24 + 24 unequal charges on the sphere S³ with the Coulomb repulsion 1/r

48 classical particles lie on the unit sphere in ℝ⁴: 24 of kind A with charge q = 1 and 24 of kind B with charge q = 6. A pair at chord distance r has the energy qq′ times 1/r. Enclose the lowest total energy E₀.

Bounds are rounded outwards (lower ones down, upper ones up). Unless stated otherwise, gaps come from the printed bounds, and shares of the gap are rounded so that they add up.

With t = x·y = 1 − r²/2, two unit charges have f(t) = 1/(2 − 2t)^(1/2). The zonal polynomials of S³ are P₁ = t, P₂ = (4t² − 1)/3, P₃ = 2t³ − t, P₄ = (16t⁴ − 12t² + 1)/5, … By the addition theorem, Σ_ij z_i z_j P_k(t_ij) ≥ 0 for any weights z.

First take z = q. Then any h = Σ c_k P_k ≤ f with c₁, c₂, … ≥ 0 gives E₀ ≥ [28224c₀ − 888h(1)]/2, as Σq = 168 and Σq² = 888. That is the Delsarte–Yudin problem for M = 1176/37 ≈ 31.784 equal particles. If their low multipoles vanished, a particle's partners would have Σ t^j = M⟨t^j⟩ − 1, with the uniform average ⟨t^j⟩, that is −1, 6.9459, −1, 2.973, −1, 1.4831, … The best h of degree m touches f at the nodes t of their Gauss or Radau rule, with weights w, and proves 444 Σ w f. The table uses the unrounded t and w.
m | t (w) | f(t) | lower bound
1 | −0.032 (30.78) | 0.6959 | 9511
2 | −1 (5.96), 0.200 (24.83) | 0.5000, 0.7904 | 10035
3 | −0.530 (14.63), 0.418 (16.15) | 0.5716, 0.9273 | 10363
4 | −1 (1.98), −0.334 (16.07), 0.499 (12.73) | 0.5000, 0.6122, 0.9991 | 10455.0
5 | −0.753 (6.29), −0.136 (14.22), 0.551 (10.27) | 0.5341, 0.6636, 1.055 | 10495.3
6 | −1 (0.37), −0.705 (6.64), −0.111 (13.72), 0.555 (10.05) | 0.5000, 0.5415, 0.6708, 1.060 | 10497.5

A single h touches f at the same t for all pairs, whatever their charges. Instead give pairs of the kinds a and b their own h_ab = c_ab + Σ G_k[a, b] P_k ≤ f. If the matrices G_k are positive semidefinite, each multipole term T_k = ½ Σ_ij q_i q_j G_k[a_i, a_j] P_k(t_ij) is nonnegative, and E is a constant plus Σ_pairs qq′(f − h_ab) + Σ T_k. A certificate of degree 4, checked in interval arithmetic, is
h_AA = 0.80199 + 0.5577 P₁ + 0.3975 P₂ + 0.2773 P₃ + 0.1355 P₄
h_AB = 0.80259 + 0.5318 P₁ + 0.3575 P₂ + 0.2134 P₃ + 0.0851 P₄
h_BB = 0.79889 + 0.5072 P₁ + 0.3216 P₂ + 0.1679 P₃ + 0.0546 P₄
The G_k pass an exact positivity test, with determinants 5.4×10⁻⁵, 3.0×10⁻⁵, 0.0010, 0.00016. The constant is qq′c_ab for each pair, less ½q² Σ_k G_k[a, a] for each particle:
E₀ ≥ 276 × 0.80199 + 3456 × 0.80259 + 9936 × 0.79889 − 12 × 1.368 − 432 × 1.0513 = 10462.29372.

Semidefinite programs give the best certificates. The middle columns are the dual optimum's nearest shell with at least 0.05 partners, as t (partners), and are uncertified.
degree | A around A | A around B | B around B | lower bound | seconds
1 | 0.02 (23) | −0.011 (24) | −0.042 (23) | 9512 | 0.05
2 | 0.279 (19.52) | 0.234 (19.04) | 0.185 (18.64) | 10036 | 0.07
4 | 0.657 (13.14) | 0.564 (8.29) | 0.467 (10.12) | 10462.7 | 0.1
6 | 0.81 (6.33) | 0.659 (5.63) | 0.505 (8.64) | 10517.8 | 0.2
8 | 0.839 (3.21) | 0.682 (5.68) | 0.502 (8.51) | 10522.73 | 0.3
13 | 0.855 (0.99) | 0.7 (5.8) | 0.506 (7.96) | 10526.57 | 0.6
22 | 0.855 (0.9) | 0.7 (5.84) | 0.506 (7.94) | 10526.58 | 1.2

The best of 800 numerical descents has its nearest pairs in these ranges (up to four in a row).
pairs | t (partners) | energy of all such pairs
A around A | 0.89 to 0.8 (2), 0.69 to −0.84 (20.5), −0.94 to −0.99 (0.5) | 225.78
A around B | 0.75 to −0.93 (24) | 2783.93
B around B | 0.59 to 0.35 (7.92), 0.21 to −0.57 (11.83), −0.7 to −0.92 (3.25) | 7520.49
So 10526.58 ≤ E₀ ≤ 10530.20. Relative to the correlation energy (the 1072 saved over random positions), the gap is 3.1% with a single h of degree 6, and with matrices 95% at degree 1, 46% at 2, 6.3% at 4, 1.2% at 6, 0.70% at 8, 0.34% at 13 and 0.34% at 22.

From unrounded values, the last gap comes from f − h on AB pairs (22%), f − h on BB pairs (21%), T₇ (10%), T₁₀ (9%) and other terms, each no larger (38% in all). In the degree-22 certificate, the top eigenvectors of G₁, G₂, …, times the charges, weight a B 5.53, 4.91, 4.1, 3.13, 2.07, 0.98, −0.05, −0.94 times as much as an A, against the charge ratio 6.